Moment hierarchy for a compass–Heisenberg-type model on the frustrated bilayer honeycomb lattice, K = (1, 1, 1), J = 1

Spins 1/2 with Pauli matrices σ = (X, Y, Z) sit on the infinite frustrated bilayer honeycomb lattice. Its 2D cell has four sites (A1 to A4), and A3(−1,0) is A3 shifted by (−1,0) cells. Each cell's 14 bonds form three symmetry classes:
class 1, K₁ = 1: x-bonds A1–A3, A1–A3(−1,0), A1–A3(0,−1), A2–A4, A2–A4(1,0), A2–A4(0,1) (in a layer, making separate nets)
class 2, K₂ = 1: y-bonds A1–A4, A2–A3 (rungs, making dimers)
class 3, K₃ = 1: z-bonds A1–A2, A1–A2(−1,0), A1–A2(0,−1), A3–A4, A3–A4(1,0), A3–A4(0,1) (diagonals between the layers, making separate nets)
H = Σ K σᵞᵢσᵞⱼ + J Σ σᵢ·σⱼ counts each bond once, with J = 1. Here γ is the bond's own axis. Bound the ground-state energy per site, e.

Bounds and proved ranges are rounded outwards (lower ends down, upper ends up). Gaps and percentages come from the printed numbers.

Let k₁, k₂, k₃ be the means of ⟨σᵞσᵞ⟩ over each class and c₁, c₂, c₃ those of ⟨σ·σ⟩ over each class. Then e = 1.5 k₁ + 0.5 k₂ + 1.5 k₃ + 1.5 c₁ + 0.5 c₂ + 1.5 c₃. One bond is diagonal in Bell states, with levels −4, 0, 2, 2. Term by term, e ≥ −(7/2) × 4 = −14.0000.

Any state bounds e from above. These repeat a unit along the given cell vectors, perhaps with commuting or disjoint gates on top, so that interval arithmetic can evaluate them on the infinite lattice.
optimized unit | repeated by | e ≤
four unentangled spins | (1,0) (0,1) | −4 + 10⁻⁶
four spins with 14 commuting gates exp(−iθSᶻSᶻ), one a bond, in local axes | (1,0) (0,1) | −4.5931
one 16-site cluster | (2,−2) (1,1) | −4.4352
one 12-site cluster joined by three 4-site gates | (1,1) (1,−2) | −4.6501

The matrix ⟨P†Q⟩ over any list of operators is positive semidefinite in every state. A ground state averaged over symmetries keeps its energy, so entries can be equated under translations and 24 point operations, and many vanish or coincide by spin symmetries and time reversal. Optimizing over the remaining entries, or moments, is a semidefinite program, whose dual certificate is verified in interval arithmetic. The list is centred on A1, with 1 included, and reach is the sum of an operator's sites' distances from the centre, in bonds. For example, with A1, A3, A4, A2 as sites 0 to 3, the matrix's real part includes
P \ Q | X₀ | X₁ | X₂ | iZ₀Y₂ | iZ₀Y₃
X₀ | 1 | k₁ | ⟨X₀X₂⟩ | k₂ | ⟨Y₀Y₃⟩
X₁ | k₁ | 1 | ⟨X₁X₂⟩ | 0 | 0
X₂ | ⟨X₀X₂⟩ | ⟨X₁X₂⟩ | 1 | −⟨Z₀Z₂⟩ | 0
iZ₀Y₂ | k₂ | 0 | −⟨Z₀Z₂⟩ | 1 | ⟨Y₂Y₃⟩
iZ₀Y₃ | ⟨Y₀Y₃⟩ | 0 | 0 | ⟨Y₂Y₃⟩ | 1

rung | operators added (how many) | moments | e ≥ | relative gap to −4.6501 | seconds
1 | X, Y, Z to reach 1 (24); H's own bond strings to reach 1 (21) | 15 | −5.2506 | 13% | <0.1
2 | X, Y, Z to reach 2 (60); H's own bond strings to reach 2 (48) | 93 | −5.2506 | 13% | <0.1
3 | other Pauli strings on bonds to reach 2 (96) | 135 | −5.0470 | 8.5% | 0.1
4 | products of spins two steps apart to reach 2 (216) | 753 | −4.8954 | 5.3% | 0.8
5 | three-spin products to reach 2 (567) | 753 | −4.8675 | 4.7% | 2
6 | X, Y, Z to reach 3 (114); other Pauli strings on bonds to reach 4 (276); products of spins two steps apart to reach 4 (972) | 6429 | −4.7706 | 2.6% | 100
Three-spin products live on connected triples.

Starting from rung 5's −4.8675, each group of operators is either dropped or extended by one shell, and the extensions' gains were used to choose rung 6:
operators | e ≥ if dropped | next reach (how many) | moments | e ≥ if extended
X, Y, Z | −4.8675 | 3 (114) | 1809 | −4.8229
H's own bond strings | −4.8675 | 3 (120) | 1290 | −4.8575
other Pauli strings on bonds | −4.8675 | 3 (240) | 1461 | −4.8332
products of spins two steps apart | −5.0022 | 3 (324) | 855 | −4.8487
three-spin products | −4.8954 | not run | – | –
Dropping products of spins two steps apart costs most, 0.1347 or 62% of that rung's gap. Of the extensions that were run, that of X, Y, Z gains most, 0.0446 or 21% of that rung's gap. Adding other Pauli strings on bonds gained 0.2036 at first, but none of that is lost by dropping them now.

Rung 6 raises the −14.0000 found by hand to −4.7706, with a separate certificate that isn't printed. So −4.7706 ≤ e ≤ −4.6501, which is 0.6501 to 0.7706 below the unentangled state's −4. Diagonalizing 16 sites with periods (2,−2) (1,1) gives an uncertified −4.8792, which the lower bound rules out for the infinite lattice. Minimizing and maximizing a mean under rung 5 and e ≤ −4.6501 bounds it too.
symmetry-averaged mean | rung 6, uncertified | best trial state | proved range
k₁ | −0.533 | −0.206 | −0.917 to −0.141
k₂ | 0.002 | −0.003 | −0.244 to 0.268
k₃ | −0.533 | −0.846 | not run
c₁ | −1.222 | −1.243 | not run
c₂ | 0.991 | 0.993 | not run
c₃ | −1.222 | −1.135 | −1.476 to −0.833

At other values of J, rung 5 and a state with commuting gates, its repeating unit and angles chosen afresh for each row, give these bounds, beside some of the rung's uncertified means:
J | e ≥ | e ≤ | relative gap | c₁ | c₂ | c₃
0.25 | −2.4760 | −2.3699 | 4.5% | −1.18 | 0.95 | −1.18
0.5 | −3.2590 | −3.1027 | 5.0% | −1.22 | 0.98 | −1.22
0.75 | −4.0588 | −3.8453 | 5.6% | −1.24 | 0.99 | −1.24
1.25 | −5.6818 | −5.3440 | 6.3% | −1.25 | 0.99 | −1.25
1.5 | −6.5001 | −6.0970 | 6.6% | −1.26 | 0.99 | −1.26
2 | −8.1451 | −7.6068 | 7.1% | −1.27 | 1.00 | −1.27